Charge transfer with four strictly correlated electrons on 10 sites of a simple cubic lattice

A finite lattice model has four electrons, at most one per site. The sites are A (0,0,0), B (0,1,0), C (1,1,0), D (2,1,0), E (0,2,0), F (1,2,0), G (1,3,0), H (1,4,0), J (1,1,1), K (1,2,1). The Coulomb pair energy 60/r is rounded to w = 60, 42, 35, 30, 27, 24, 20, 19, 15 at squared distances r² = 1, 2, 3, 4, 5, 6, 9, 10, 17. For 0 ≤ x ≤ 0.6 the mean occupations are ρ = A 0.1 + x, B 0.4, C 0.6 − x, D 0.4, E 0.5, F 0.6, G 0.4, H x, J 0.4, K 0.6 − x. A plan is a mixture of configurations (lists of occupied sites) with these means, and V(x) is the least mean repulsion of any plan.

The pair energies are
   B  C  D  E  F  G  H  J  K
A 60 42 27 30 27 19 15 35 24
B    60 30 60 42 27 19 42 35
C       60 42 60 30 20 60 42
D          27 42 27 19 42 35
E             60 42 27 35 42
F                60 30 42 60
G                   60 27 42
H                      19 27
J                         60

Lower bounds. For a potential u on the sites, let c be the least of repulsion minus summed u over the 210 configurations. Averaging over a plan gives V(x) ≥ c + Σ u_i ρ_i(x), a line of slope u_A + u_H − u_C − u_K. Each u below is optimal at the stated x, and a configuration that attains c is in brackets.
1. At x = 0, u = (22, 62, 97, 46, 70, 103, 40, 0, 60, 64) has c = 261 − 292 = −31 (ACEF) and Σuρ = 278.8 − 139x, so V ≥ 247.8 − 139x.
2. At x = 0.6, u = (35, 61, 57, 24, 57, 79, 38, 0, 36, 51) has c = 193 − 175 = 18 (ABFH) and Σuρ = 207.8 − 73x, so V ≥ 225.8 − 73x.
3. Lines 1 and 2 cross at x ≈ 0.33, where u = (20, 50, 69, 36, 61, 83, 42, 0, 48, 55) has c = 205 − 192 = 13 (ACEG) and Σuρ = 227.1 − 104x, so V ≥ 240.1 − 104x.
4. Lines 1 and 3 cross at x = 0.22, where u = (23, 56, 82, 46, 64, 94, 46, 0, 58, 62) has c = 199 − 213 = −14 (ACGK) and Σuρ = 259.5 − 121x, so V ≥ 245.5 − 121x.
5. Lines 2 and 3 cross at x ≈ 0.46, where u = (16, 42, 57, 24, 57, 81, 40, 0, 36, 51) has c = 205 − 170 = 35 (ACEG) and Σuρ = 200.3 − 92x, so V ≥ 235.3 − 92x.
6. Lines 1 and 4 cross at x ≈ 0.13, where u = (23, 56, 90, 46, 64, 101, 45, 0, 58, 62) has c = 238 − 259 = −21 (ACFG) and Σuρ = 268.1 − 129x, so V ≥ 247.1 − 129x.
7. Lines 3 and 4 cross at x ≈ 0.32, where u = (23, 56, 78, 42, 64, 90, 46, 0, 54, 58) has c = 205 − 211 = −6 (ACEG) and Σuρ = 249.1 − 113x, so V ≥ 243.1 − 113x.
8. Lines 1 and 6 cross at x = 0.07, where u = (23, 60, 94, 46, 68, 101, 41, 0, 58, 62) has c = 261 − 286 = −25 (ACEF) and Σuρ = 272.5 − 133x, so V ≥ 247.5 − 133x.

Upper bounds. At both ends, and wherever the highest line changes, a plan attains it:
x = 0: 0.4 BDFK + 0.3 CEGJ + 0.1 ACFK + 0.1 CEFJ + 0.1 CEGK costs 0.4·244 + 0.3·236 + 0.1·255 + 0.1·299 + 0.1·240 = 247.8.
Lines 1 and 8, x = 0.3/6 = 0.05: 0.35 BDFK + 0.3 CEGJ + 0.1 ACFK + 0.1 CEGK + 0.05 ACEF + 0.05 BFHJ + 0.05 DEFJ costs 0.35·244 + 0.3·236 + 0.1·255 + 0.1·240 + 0.05·261 + 0.05·194 + 0.05·248 = 240.85.
Lines 8 and 6, x = 0.4/4 = 0.1: 0.3 BDFK + 0.3 CEGJ + 0.1 ACFK + 0.1 ADEF + 0.1 BFHJ + 0.1 CEGK costs 0.3·244 + 0.3·236 + 0.1·255 + 0.1·213 + 0.1·194 + 0.1·240 = 234.2.
Lines 6 and 4, x = 1.6/8 = 0.2: 0.2 ADEF + 0.2 BDFK + 0.2 BFHJ + 0.2 CEGJ + 0.1 ACGK + 0.1 CEGK costs 0.2·213 + 0.2·244 + 0.2·194 + 0.2·236 + 0.1·199 + 0.1·240 = 221.3.
Lines 4 and 7, x = 2.4/8 = 0.3: 0.3 ADEF + 0.3 BFHJ + 0.1 ACGK + 0.1 BDGK + 0.1 CEGJ + 0.1 CEGK costs 0.3·213 + 0.3·194 + 0.1·199 + 0.1·196 + 0.1·236 + 0.1·240 = 209.2.
Lines 7 and 3, x = 3/9 = 1/3: 1/3 BFHJ + 4/15 ADEF + 0.1 ACGK + 0.1 CEGK + 1/15 ACEG + 1/15 BDGK + 1/15 DEGJ costs (1/3)·194 + (4/15)·213 + 0.1·199 + 0.1·240 + (1/15)·205 + (1/15)·196 + (1/15)·200 = 6163/30.
Lines 3 and 5, x = 4.8/12 = 0.4: 0.4 BFHJ + 0.2 ADEF + 0.2 ADEG + 0.1 ACGK + 0.1 CEGK costs 0.4·194 + 0.2·213 + 0.2·172 + 0.1·199 + 0.1·240 = 198.5.
Lines 5 and 2, x = 9.5/19 = 0.5: 0.4 BFHJ + 0.3 ADEG + 0.1 ACGK + 0.1 ADEF + 0.1 AEFH costs 0.4·194 + 0.3·172 + 0.1·199 + 0.1·213 + 0.1·189 = 189.3.
x = 0.6: 0.4 ADEG + 0.3 BFHJ + 0.1 ABFH + 0.1 AEFH + 0.1 AFHJ costs 0.4·172 + 0.3·194 + 0.1·193 + 0.1·189 + 0.1·168 = 182.
Mixing neighbouring plans attains it in between, so V is exact throughout. Its greatest sag below its end-to-end chord is 5.81, and relative to that the largest gap was 68% with 2 lines, 29% with 3, 13% with 4, 9.9% with 5, 2.4% with 6 and 2.1% with 7.

At a kink two potentials are optimal, so their difference stops a combination of counts n from fluctuating:
x | slope | in every optimal plan
0.05 | −139 → −133 | 3n(AG) + 2n(DH) − n(C) = 2, and also n(ADGH) = 1
0.1 | −133 → −129 | n(G) − n(BCE) = −1
0.2 | −129 → −121 | n(G) − 7n(F) − 8n(C) = −7, and also n(CF) = 1
0.3 | −121 → −113 | n(ABEGH) = 2
1/3 | −113 → −104 | 6n(H) + 3n(AEK) + 2n(G) − n(F) − 3n(C) = 5
0.4 | −104 → −92 | 6n(H) + 5n(FG) + 4n(AEK) + 2n(B) = 13, and also n(CDJ) = 1
0.5 | −92 → −73 | 19n(AB) − 2n(FG) = 17
For any bias b between −92 and −73, V(x) − bx is least at x = 0.5.